Random isotopes in a harmonic hexagonal close-packed lattice: the zero-point energy

Atoms of mass 1 on the infinite hexagonal close-packed lattice have one displacement x each. A site has 6 in-plane bonds and 6 interlayer bonds. A bond costs ½K(x_i − x_j)², with K = 1 (in-plane) and 2 (interlayer). Independently, with probability 3/4, each atom has its mass multiplied by 9.
Bound the quantum ground-state energy per atom, e, with ħ = 1.

Bounds and ranges, including those in percent, are rounded outwards (lower ends down, upper ends up). Gaps and other percentages come from the printed bounds.

Let ξ = 1 or 1/9 be the factor on an atom's inverse mass, so that ξ_k = ⟨ξᵏ⟩ = 1/3, 7/27, 61/243, 547/2187. With D the force-constant matrix in mass-weighted coordinates, e = ½ tr √D per atom. This is 2.08753 to 2.08756 if every ξ = 1, and 0.69584 to 0.69586 if every ξ = 1/9. It is jointly concave in the ξ's and, as a trace norm, jointly convex in their square roots. By Jensen's inequality, the uniform crystal with ξ = 1/3 gives e ≤ 1.2053, and that with ξ = 1/4 = ⟨√ξ⟩² gives e ≥ 1.0437. The latter is also the energy of two pure domains, up to rounding.

At most μ₀ = 1 mode per atom can have ω > 0. The moments μ_k = tr Dᵏ per atom are sums over closed walks on the atoms. Staying has the weight 18/m, and stepping along a bond −K/m. Using one atom j times brings a factor ξ_j:
μ₁ = 18ξ₁ = 6
μ₂ = 324ξ₂ + 30ξ₁² = 262/3
μ₃ = 5832ξ₃ + 1620ξ₁ξ₂ − 156ξ₁³ = 14384/9
μ₄ = 104976ξ₄ + 38880ξ₁ξ₃ + 19542ξ₂² − 9636ξ₁²ξ₂ + 1272ξ₁⁴ = 7426318/243

Now 2e sums ω over the modes, and μ_k sums ω²ᵏ. By Hölder's inequality, e ≤ ½√(μ₀μ₁) ≤ 1.2248 and e ≥ ½√(μ₁³/μ₂) ≥ 0.7863. Polynomials that are nonnegative for ω ≥ 0 and have no odd power beyond ω, summed over the modes, do better:
(ω − 1.5)²(ω − 4.5)²(ω² + 12ω + 42.75) = ω⁶ − 51.75ω⁴ + 1189.6875ω² − 2916ω + 1947.796875 ≥ 0, so 5832e ≤ 1947.796875μ₀ + 1189.6875μ₁ − 51.75μ₂ + μ₃, or e ≤ 1.0571.
ω(ω − 2)²(ω − 4.5)²(820ω³ + 10660ω² + 48109ω + 79092) = 820ω⁸ − 41066ω⁶ + 689571.25ω⁴ − 5356935ω² + 6406452ω ≥ 0, so 12812904e ≥ 5356935μ₁ − 689571.25μ₂ + 41066μ₃ − 820μ₄, or e ≥ 0.9749.

Such polynomials with n double roots need the moments up to μ_2n, and the best roots are Gauss nodes. The moments are exact, from an expansion in the fluctuations of ξ with the listed number of terms.
n | μ_2n/μ_(2n−1) | terms | e ≥ | e ≤ | gap/upper bound | seconds from n − 1 to n
2 | 19.1 | 1692 | 0.985 | 1.056 | 6.7% | 0.004
3 | 19.7 | 24948 | 1.0346 | 1.0504 | 1.5% | 0.03
4 | 20.1 | 341086 | 1.0384 | 1.0482 | 0.93% | 0.5
The moments haven't caught up with the lower bound from uniform crystals, and 1.0437 ≤ e ≤ 1.0482.

The random mixture lies at most 0.43% above two pure domains. At other probabilities, with n = 3 or the domains for the lower bound:
probability | μ₁ | μ₂ | e ≥ | e ≤ | excess over domains
0.1 | 16.4 | 42782/135 | 1.9483 (domains) | 1.9523 | at most 0.21%
0.25 | 14 | 7078/27 | 1.7396 (domains) | 1.7453 | at most 0.33%
0.5 | 10 | 4678/27 | 1.3916 (domains) | 1.3984 | at most 0.49%
0.9 | 3.6 | 37.2 | 0.8350 (domains) | 0.8407 | at most 0.69%